Completing the square for a linear-plus-quartic potential in three dimensions

(a) A particle in three dimensions has H = −∇² + V with V = 2r⁴ − r (ħ²/2m = 1). E₀ is its lowest energy with angular momentum ℓ = 1. Bound E₀ from below by factorizing H, and from above by a trial state.
(b) As in (a), with V = 2r⁴ − 2r.
(c) As in (a), with V = 2r⁴ − 9r.

Bounds are rounded outwards (lower ones down, upper ones up). Gaps, and the percentages by which bounds miss, come from the rounded numbers as printed.

(a) Writing ψ = rYf(r), with Y a spherical harmonic, makes f a radial function in 5 dimensions, with ∇²f = f″ + 4f′/r and weight r⁴.

For real W(r), integrating ‖f′ + Wf‖² by parts gives H = A†A + U, with A = d/dr + W and U = V + div W − W², where div W = W′ + 4W/r (it is enough to treat f that vanish near r = 0). As A†A ≥ 0, E₀ ≥ inf U, and a number lies under U if the difference can be written with no negative term.

With W = ar, U = 2r⁴ − a²r² − r + 5a, and inf U is largest near a = 2.08. For W = 2r,
  div W = 10 and W² = 4r²
  U = 2r⁴ − 4r² − r + 10
  U − 55/8 = 2r⁴ − 4r² − r + 25/8 = r(r − 1)²(2r + 4) + 2(r − 5/4)² ≥ 0
so E₀ ≥ 55/8 > 6.87.

With W = br² + a, U = (2 − b²)r⁴ − 2abr² + (6b − 1)r − a² + 4a/r, and inf U is largest near a = 0.772 and b = 1.39. For W = 69r²/50 + 4/5,
  div W = 207r/25 + 16/(5r) and W² = 4761r⁴/2500 + 276r²/125 + 16/25
  U = 239r⁴/2500 − 276r²/125 + 182r/25 − 16/25 + 16/(5r)
  r(U − 19261/2500) = 239r⁵/2500 − 276r³/125 + 182r²/25 − 20861r/2500 + 16/5 = (r − 1)²[(r − 5/2)²(239r/2500 + 64/125) + 393r²/2500 + 181r/10000] + 29r³/1250 ≥ 0
so E₀ ≥ 19261/2500 > 7.70.

Upper bound. The mean energy of any trial state is at least E₀. The state f = e^(−a²r²/2) has ⟨rⁿ⁺²⟩/⟨rⁿ⟩ = (n + 5)/(2a²) and ⟨r⟩ = 8/(3√π·a), and kinetic energy 5a²/2. So ⟨H⟩ = 5a²/2 + 35/(2a⁴) − 8/(3√π·a), which has a minimum near a = 1.53, and a = 3/2 gives E₀ ≤ 45/8 + 280/81 − 16/(9√π) < 8.08.

So 7.70 ≤ E₀ ≤ 8.08, a gap of 4.6% of the height above the bottom of the well (8.34). Numerically (uncertified) E₀ ≈ 7.963. On the same scale the lower bounds 6.87 and 7.70 miss it by 13% and 3.2%, and the upper by 1.4%. In the numerical state, and for the last W, ⟨A†A⟩ makes up 5% of E₀ − 19261/2500 and ⟨U − 19261/2500⟩ the other 95%.

(b) With W = ar, U = 2r⁴ − a²r² − 2r + 5a, and inf U is largest near a = 2.02. For W = 2r,
  div W = 10 and W² = 4r²
  U = 2r⁴ − 4r² − 2r + 10
  U − 47/8 = 2r⁴ − 4r² − 2r + 33/8 = 2(r² − 5/4)² + (r − 1)² ≥ 0
so E₀ ≥ 47/8 > 5.87.

With W = br² + a, U = (2 − b²)r⁴ − 2abr² + (6b − 2)r − a² + 4a/r, and inf U is largest near a = 0.675 and b = 1.40. For W = 139r²/100 + 69/100,
  div W = 417r/50 + 69/(25r) and W² = 19321r⁴/10000 + 9591r²/5000 + 4761/10000
  U = 679r⁴/10000 − 9591r²/5000 + 317r/50 − 4761/10000 + 69/(25r)
  r(U − 27/4) = 679r⁵/10000 − 9591r³/5000 + 317r²/50 − 72261r/10000 + 69/25 = (r − 1)²[(r − 5/2)²(679r/10000 + 276/625) + 337r²/10000 + 553r/8000] + 19r²/1250 + 21r/2500 ≥ 0
so E₀ ≥ 27/4 = 6.75.

Upper bound. The state f = e^(−a²r²/2) has ⟨rⁿ⁺²⟩/⟨rⁿ⟩ = (n + 5)/(2a²) and ⟨r⟩ = 8/(3√π·a), and kinetic energy 5a²/2. So ⟨H⟩ = 5a²/2 + 35/(2a⁴) − 16/(3√π·a), which has a minimum near a = 1.51, and a = 3/2 gives E₀ ≤ 45/8 + 280/81 − 32/(9√π) < 7.08.

So 6.75 ≤ E₀ ≤ 7.08, a gap of 4.2% of the height above the bottom of the well (7.90). Numerically (uncertified) E₀ ≈ 6.954. On the same scale the lower bounds 5.87 and 6.75 miss it by 14% and 2.6%, and the upper by 1.6%. In the numerical state, and for the last W, ⟨A†A⟩ makes up 4% of E₀ − 27/4 and ⟨U − 27/4⟩ the other 96%.

(c) With W = ar², U = (2 − a²)r⁴ + (6a − 9)r, and inf U is largest near a = 1.39. For W = 11r²/8,
  div W = 33r/4 and W² = 121r⁴/64
  U = 7r⁴/64 − 3r/4
  U + 423/625 = 7r⁴/64 − 3r/4 + 423/625 = (r − 6/5)²(7r²/64 + 21r/80 + 47/100) + r²/400 ≥ 0
so E₀ ≥ −423/625 > −0.68.

Upper bound. The state f = e^(−a²r²/2) has ⟨rⁿ⁺²⟩/⟨rⁿ⟩ = (n + 5)/(2a²) and ⟨r⟩ = 8/(3√π·a), and kinetic energy 5a²/2. So ⟨H⟩ = 5a²/2 + 35/(2a⁴) − 24/(√π·a), which has a minimum near a = 1.38, and a = 4/3 gives E₀ ≤ 40/9 + 2835/512 − 18/√π < −0.17.

So −0.68 ≤ E₀ ≤ −0.17, a gap of 7.9% of the height above the bottom of the well (6.44). Numerically (uncertified) E₀ ≈ −0.584. On the same scale the lower bound misses it by 1.5%, and the upper by 6.4%. In the numerical state, ⟨A†A⟩ makes up 1% of E₀ + 423/625 and ⟨U + 423/625⟩ the other 99%.